³⁵Cl in the s1/2–d3/2 shell model with a surface delta force, spin 1/2

³⁵Cl is modelled as three protons and four neutrons outside an inert ²⁸Si core, in the finite basis of the orbits 1s1/2 and 0d3/2 at ε = 0 and 1.3 MeV. They interact only through the surface delta force −4πA δ(Ω₁₂), with all radial integrals set to 1 and A = 0.5 MeV for pairs of isospin 0 and 0.7 MeV for isospin 1. Bound E, the lowest of the 14 levels with spin I = 1/2.

After allowing for any numerical error, bounds are rounded outwards (lower ones down, upper ones up). Gaps come from the printed numbers, and each set of other percentages is rounded to sum to 100%, counting any unlisted rest.

Diagonal elements of the interaction V, in MeV:
s1/2–s1/2, J = 0, 1: −0.70, −0.50
s1/2–d3/2, J = 1, 2: −1.00, −0.60 (T = 0) and 0, −0.56 (T = 1)
d3/2–d3/2, J = 0…3: −1.40, −0.60, −0.28, −0.60
Between J = 0 pairs in s1/2, d3/2, V ≈ [−0.70, −0.99; −0.99, −1.40].

Average over all determinants of protons (s1/2)² (d3/2)¹, neutrons (s1/2)² (d3/2)². Pair counts times means of the unrounded V, isospin 0 then 1, are 3·(−0.500) + 3·(−0.700) for s1/2–s1/2, 3·(−0.750) + 9·(−0.350) for s1/2–d3/2 and 1.25·(−0.600) + 1.75·(−0.467) for d3/2–d3/2. With Σε = 3.9, this centroid, taken without regard to spin, is −6.67.

H is the sum over 21 pairs of V + (ε₁ + ε₂)/6, whose lowest eigenvalues, with their (J, T), are at least −1.833 (0, 1), −1.221 (1, 0), −0.563 (2, 1) and −0.549 (1, 0). So E ≥ 21·(−1.833) ≥ −38.50. By Sasaki's bound one pair state holds at most (7 − 1)/2 = 3 pairs, so filling the multiplets gives E ≥ 9·(−1.833) + 9·(−1.221) + 3·(−0.563) ≥ −29.18.

Minimizing ⟨H⟩ over two-body density matrices that obey necessary conditions gives a lower bound. Coupled to good angular momentum, the matrix has 15 entries, with ⟨I²⟩ = 3/4 and ⟨T²⟩ ≥ 3/4. D, Q and G require ⟨O†O⟩ ≥ 0 for O = aa, a†a† and a†a, and T1 and T2 require ⟨O†O + OO†⟩ ≥ 0 for a†a†a† and a†a†a, in blocks labelled by the rank and isospin of O. Where a row's optimum clearly violates a block not yet imposed, one is named.
conditions | blocks, largest size | E ≥ | gap | violated eigenvalue | time
D | 6, 3 | −25.05 | 1101% | G(1, 0): −3.7 | 20 ms
DQ | 12, 3 | −15.21 | 458% | G(1, 0): −0.75 | 20 ms
DG | 14, 4 | −10.30 | 137% | Q(0, 1): −0.029 | 30 ms
DQG | 20, 4 | −10.30 | 137% | T1(1/2, 1/2): −0.11 | 30 ms
+T1 | 27, 5 | −9.71 | 99% | T2(3/2, 1/2): −0.029 | 40 ms
+T2 | 36, 17 | −9.66 | 95% | – | 80 ms
From above, diagonalization (62 states, 30 ms) gives −8.20. So −9.66 ≤ E ≤ −8.20 MeV, with the lower bound from the +T2 row, whose own certificate isn't printed. Gaps to that upper bound are shares of 1.53 MeV, the trial state's gain below the centroid.

In the trial state, the DQG certificate's squares make up its gap of 2.10 MeV (G 98%, Q 2%). Of its 8 G blocks, these matter most. Listed, from unrounded values, are the lowest eigenvalue at the DQ optimum, the MeV lost if the block is dropped, its squares' value in the trial state, and the main transitions in its leading square.
block | eigenvalue | loss | value | transitions
(1, 0) | −0.75 | 1.3 | 0.71 | 53% d3/2→s1/2, 28% s1/2→s1/2, 18% s1/2→d3/2
(1, 1) | −0.43 | 0.33 | 1.04 | 51% d3/2→s1/2, 33% d3/2→d3/2, 9% s1/2→d3/2
(2, 0) | −0.63 | 0.14 | 0.20 | 73% d3/2→s1/2, 27% s1/2→d3/2
(3, 0) | −0.47 | 0.10 | 0.05 | 100% d3/2→d3/2

The orbits' occupations (uncertified), and the number of pairs in the fullest J = 0 isotriplet:
optimum | s1/2 | d3/2 | pairs
DQ | 3.00 | 4.00 | 6.59
DQG | 3.30 | 3.70 | 3.12
+T1 | 3.57 | 3.43 | 2.91
+T2 | 3.53 | 3.47 | 2.88
diagonalization | 2.74 | 4.26 | 2.39

With ⟨H⟩ ≤ −8.2 added, the last rung proves that the lowest state has, on average, 2.03 to 4.00 nucleons in s1/2 and 2.99 to 4.97 in d3/2.